The mean square radius and mean inverse radius of an electron screened by a frozen 1s cloud, for l = 1

One particle moves in the 3D continuum with H = −½∇² + V, where V = −9/r + (−1/r − 10) exp(−20r). Its lowest state with angular momentum l = 1 is ψ, with energy E₀. Enclose the mean square radius ⟨r²⟩ and the mean inverse radius ⟨1/r⟩, using trial functions that are r exp(−κr) times a polynomial of n terms. Bounds are rounded outwards. Widths are taken from the printed bounds; other table entries, intermediate steps and diagnostics use unrounded values.

The bound τ is rounded up, except where it multiplies another number. The table's energies E are rounded up too.

The cloud's potential is positive, so V ≥ −10/r, and the second l = 1 level is at least that Coulomb problem's, β = −50/9.

Take the radial trial function φ = (1 − r/10)g, with g = r exp(−9r/2). Averages over the density g²r² are [rᵏ exp(−μr)] = (19683/8)(k + 4)!/(9 + μ)^(k + 5). Hφ = hg, with h = 1/(5r) − 423/40 + 81r/80 + (−1/r − 99/10 + r) exp(−20r). The squared norm is 1 − 1/9 + 1/270 = 241/270, while [(1 − r/10)h] ≈ 9/20 − 2119/200 + 23/20 − 3/80 − 0.02087183 − 0.02821296 + 0.0009877514 − 1.026946×10⁻⁵ ≈ −9.08061 and [h²] ≈ 92.4391. So E ≈ −10.173, which before rounding leaves the variance σ² ≈ 0.066526. By Temple and Eckart, φ's angle to ψ has tan θ ≤ τ = σ/(β − E) = 0.25793/4.6177 ≈ 0.05586.

A small angle alone does not bound an unbounded A. But expanding ⟨ψ|A|φ⟩ about either state shows that their means differ by at most τ(Δ + Δ_ψ), where Δ and Δ_ψ are the standard deviations of A in φ and ψ. For A = r², φ has ⟨A⟩ = 6896/19521 ≈ 0.3533 and ⟨A²⟩ = 40880/175689, so Δ = 0.3285. The gap limits ψ's spread: Aψ's excited part has the energy ½⟨A′²⟩, so Δ_ψ² ≤ ⟨A′²⟩/(2(β − E)) = 0.4331⟨r²⟩. The unknown X = ⟨r²⟩ then obeys X ≤ 0.3716 + 0.03676√X, so X ≤ 0.3948. From below, A ≥ 0 is enough (Weinhold): ⟨A⟩ ≥ ⟨ψ|A|φ⟩²/0.3533 ≥ (0.3533 − 0.05586×0.3285)²/(0.3533(1 + τ²)) ≈ 0.3165.

For A = 1/r, φ has ⟨A⟩ = 555/241 ≈ 2.303 and ⟨A²⟩ = 17037/2410, so Δ = 1.329. For l = 1, the kinetic energy T obeys T/2 − 10/r ≥ −25, so T ≤ 2(H + 25), and Hardy's 1/r² ≤ 8T/9 gives Δ_ψ² ≤ 26.36 − ⟨A⟩² ≤ 4.663², with the lower bound found next. So ⟨A⟩ ≤ 2.303 + 0.05586×(1.329 + 4.663) ≈ 2.638. From below, A ≥ 0 is enough (Weinhold): ⟨A⟩ ≥ ⟨ψ|A|φ⟩²/2.303 ≥ (2.303 − 0.05586×1.329)²/(2.303(1 + τ²)) ≈ 2.150.

Each row takes the round κ with the least τ, in a range set by a numerical estimate of ⟨r⟩, with round coefficients up to n = 2 and Ritz vectors beyond, all evaluated in exact rationals. The times leave out the search:
n | κ | ms | E | σ | τ | ⟨r²⟩ in φ | in ψ | ⟨1/r⟩ in φ | in ψ
1 | 9/2 | 0.6 | −10.1746 | 0.334 | 0.0723 | 0.3704 | [0.320, 0.427] | 2.250 | [2.05, 2.69]
2 | 9/2 | 1 | −10.1732 | 0.258 | 0.0559 | 0.3533 | [0.316, 0.395] | 2.303 | [2.15, 2.64]
3 | 11/2 | 2 | −10.1756 | 0.0986 | 0.0214 | 0.3638 | [0.349, 0.380] | 2.271 | [2.21, 2.40]
4 | no smaller τ found | – | – | – | – | – | – | – | –
6 | 6 | 5 | −10.1759 | 0.0389 | 0.00842 | 0.3657 | [0.359, 0.372] | 2.270 | [2.247, 2.321]
8 | 13/2 | 10 | −10.1759 | 0.00432 | 0.000936 | 0.3657 | [0.3650, 0.3665] | 2.2703 | [2.2678, 2.2759]
12 | 8 | 16 | −10.1759 | 0.000744 | 0.000162 | 0.36573 | [0.36561, 0.36585] | 2.2703 | [2.2698, 2.2713]

The last intervals are 0.066% and 0.066% of their middles wide. Finite differences (uncertified) give ⟨r²⟩ = 0.3657 and ⟨1/r⟩ = 2.270, and the rest of the spectrum from −4.52, so β keeps 82% of the gap. The worked φ's true tan θ is 0.019, against 0.056. For ⟨r²⟩, the true Δ_ψ is 0.342, against the last row's bound of 0.398.